Four bosons around a charge 10 in a plasma of screening length 1/2

In atomic units and in the continuum, four bosons around a fixed nucleus have H = Σ (pᵢ²/2 − 10y(rᵢ)) + Σ y(rᵢⱼ), with y = e^(−2r)/r and six pairs. Bound the lowest energy E.

Final and intermediate bounds are rounded outwards (lower ones down, upper ones up). Gaps come from the printed bounds.

1. Hulthén's potential. The s levels of Hulthén's −10δ/(e^(δr) − 1) are −(10/k − kδ/2)₊²/2, for k = 1, 2, …. The same formula with k > ℓ bounds the others, as lowering the centrifugal 1/r² to δ²/(4 sinh²(δr/2)) keeps it solvable. With δ = 2 that potential lies below −10y, so without repulsion E ≥ −4·9²/2 = −162.
δ = 4 fits better: with x = 2r, y exceeds δ/(e^(δr) − 1) by 2e^(−x)(1/x − 1/sinh x) ≤ 2x·e^(−x)/6 < 2/16. That costs at most 1.25 a particle, and E ≥ −4·(8²/2 + 1.25) = −133.

2. Bazley's projection. That potential's ground state is (e^(−8r) − e^(−12r))/r, at −32, and everything else lies at least 31.5 higher. In it
⟨e^(2r)⟩ = (1/14 − 2/18 + 1/22)/(1/16 − 2/20 + 1/24) ≤ 1.386,
⟨r·e^(2r)⟩ = (1/14² − 2/18² + 1/22²)/(1/16 − 2/20 + 1/24) ≤ 0.2389.
As 1/y(r₁₂) ≤ (r₁ + r₂)e^(2(r₁ + r₂)), Cauchy–Schwarz makes y(r₁₂) at least 1/(2·1.386·0.2389) ≥ 1.510 times the projector on two such orbitals. With n particles in the orbital, the extra energy is at least 6·1.510 (n = 4), 3·1.510 + 31.5 (n = 3), 1.510 + 2·31.5 (n = 2), 3·31.5 (n = 1) or 4·31.5 (n = 0). So E ≥ −133 + 6·1.510 = −123.94.

3. Trial states. In e^(−10r), ⟨y(r)⟩ = 4·10³/22² ≥ 8.26446. The distance u = r₁₂ has the density (500u² + 10000u³ + 200000u⁴/3)e^(−20u), so ⟨y(r₁₂)⟩ = 10³/(2·22²) + 2·10⁴/22³ + 4·10⁵/22⁴ ≤ 4.6189. Hence E ≤ 4·(10²/2 − 10·8.26446) + 6·4.6189 ≤ −102.86.
In e^(−8.8r), ⟨y(r)⟩ = 4·8.8³/19.6² ≥ 7.09571 and ⟨y(r₁₂)⟩ = 8.8³/(2·19.6²) + 2·8.8⁴/19.6³ + 4·8.8⁵/19.6⁴ ≤ 3.9103. Hence E ≤ 4·(8.8²/2 − 10·7.09571) + 6·3.9103 ≤ −105.48.

Result: −123.94 ≤ E ≤ −105.48. Relative to the trial state's total binding, 105.48, the gaps are 53.6% (δ = 2), 26.1% (δ = 4) and 17.5% (Bazley). With one particle fewer the energy is at least −3·(32 + 1.25) + 3·1.510 = −95.22, so the last one is bound by at least 10.26.

Second case. Four bosons around a fixed nucleus have H = Σ (pᵢ²/2 − 10y(rᵢ)) + Σ y(rᵢⱼ), with y = e^(−3.5r)/r and six pairs.

1. Hulthén's potential. With δ = 3.5 that potential lies below −10y, so without repulsion E ≥ −4·8.25²/2 = −1089/8 ≥ −136.13.
δ = 7 fits better: with x = 3.5r, y exceeds δ/(e^(δr) − 1) by 3.5e^(−x)(1/x − 1/sinh x) ≤ 3.5x·e^(−x)/6 < 3.5/16. That costs at most 2.188 a particle, and E ≥ −4·(6.5²/2 + 2.188) ≥ −93.26.

2. Bazley's projection. That potential's ground state is (e^(−6.5r) − e^(−13.5r))/r, at −21.125, and everything else lies at least 21.125 higher. In it
⟨e^(3.5r)⟩ = (1/9.5 − 2/16.5 + 1/23.5)/(1/13 − 2/20 + 1/27) ≤ 1.906,
⟨r·e^(3.5r)⟩ = (1/9.5² − 2/16.5² + 1/23.5²)/(1/13 − 2/20 + 1/27) ≤ 0.3972.
As 1/y(r₁₂) ≤ (r₁ + r₂)e^(3.5(r₁ + r₂)), Cauchy–Schwarz makes y(r₁₂) at least 1/(2·1.906·0.3972) ≥ 0.6604 times the projector on two such orbitals. With n particles in the orbital, the extra energy is at least 6·0.6604 (n = 4), 3·0.6604 + 21.125 (n = 3), 0.6604 + 2·21.125 (n = 2), 3·21.125 (n = 1) or 4·21.125 (n = 0). So E ≥ −93.26 + 6·0.6604 ≥ −89.30.

3. Trial states. In e^(−10r), ⟨y(r)⟩ = 4·10³/23.5² ≥ 7.24309. The distance u = r₁₂ has the density (500u² + 10000u³ + 200000u⁴/3)e^(−20u), so ⟨y(r₁₂)⟩ = 10³/(2·23.5²) + 2·10⁴/23.5³ + 4·10⁵/23.5⁴ ≤ 3.7581. Hence E ≤ 4·(10²/2 − 10·7.24309) + 6·3.7581 ≤ −67.17.
In e^(−8.4r), ⟨y(r)⟩ = 4·8.4³/20.3² ≥ 5.75315 and ⟨y(r₁₂)⟩ = 8.4³/(2·20.3²) + 2·8.4⁴/20.3³ + 4·8.4⁵/20.3⁴ ≤ 2.8946. Hence E ≤ 4·(8.4²/2 − 10·5.75315) + 6·2.8946 ≤ −71.63.

Result: −89.30 ≤ E ≤ −71.63. Relative to the trial state's total binding, 71.63, the gaps are 90.0% (δ = 3.5), 30.2% (δ = 7) and 24.7% (Bazley). With one particle fewer the energy is at least −3·(21.125 + 2.188) + 3·0.6604 ≥ −67.96, so the last one is bound by at least 3.67.

Third case. Four bosons around a fixed nucleus have H = Σ (pᵢ²/2 − 10y(rᵢ)) + Σ y(rᵢⱼ), with y = e^(−5r)/r and six pairs.

1. Hulthén's potential. With δ = 5 that potential lies below −10y, so without repulsion E ≥ −4·7.5²/2 = −112.5.
δ = 10 fits better: with x = 5r, y exceeds δ/(e^(δr) − 1) by 5e^(−x)(1/x − 1/sinh x) ≤ 5x·e^(−x)/6 < 5/16. That costs at most 3.125 a particle, and E ≥ −4·(5²/2 + 3.125) = −62.5.

2. Bazley's projection. That potential's ground state is (e^(−5r) − e^(−15r))/r, at −12.5, and everything else lies at least 12.5 higher. In it
⟨e^(5r)⟩ = (1/5 − 2/15 + 1/25)/(1/10 − 2/20 + 1/30) = 3.2,
⟨r·e^(5r)⟩ = (1/5² − 2/15² + 1/25²)/(1/10 − 2/20 + 1/30) ≤ 0.9814.
As 1/y(r₁₂) ≤ (r₁ + r₂)e^(5(r₁ + r₂)), Cauchy–Schwarz makes y(r₁₂) at least 1/(2·3.2·0.9814) ≥ 0.1592 times the projector on two such orbitals. With n particles in the orbital, the extra energy is at least 6·0.1592 (n = 4), 3·0.1592 + 12.5 (n = 3), 0.1592 + 2·12.5 (n = 2), 3·12.5 (n = 1) or 4·12.5 (n = 0). So E ≥ −62.5 + 6·0.1592 ≥ −61.55.

3. Trial states. In e^(−10r), ⟨y(r)⟩ = 4·10³/25² = 6.4. The distance u = r₁₂ has the density (500u² + 10000u³ + 200000u⁴/3)e^(−20u), so ⟨y(r₁₂)⟩ = 10³/(2·25²) + 2·10⁴/25³ + 4·10⁵/25⁴ = 3.104. Hence E ≤ 4·(10²/2 − 10·6.4) + 6·3.104 ≤ −37.37.
In e^(−7.8r), ⟨y(r)⟩ = 4·7.8³/20.6² ≥ 4.47310 and ⟨y(r₁₂)⟩ = 7.8³/(2·20.6²) + 2·7.8⁴/20.6³ + 4·7.8⁵/20.6⁴ ≤ 2.0473. Hence E ≤ 4·(7.8²/2 − 10·4.47310) + 6·2.0473 ≤ −44.96.

Result: −61.55 ≤ E ≤ −44.96. Relative to the trial state's total binding, 44.96, the gaps are 150% (δ = 5), 39.0% (δ = 10) and 36.9% (Bazley). With one particle fewer the energy is at least −3·(12.5 + 3.125) + 3·0.1592 ≥ −46.40, which doesn't prove that the last one is bound.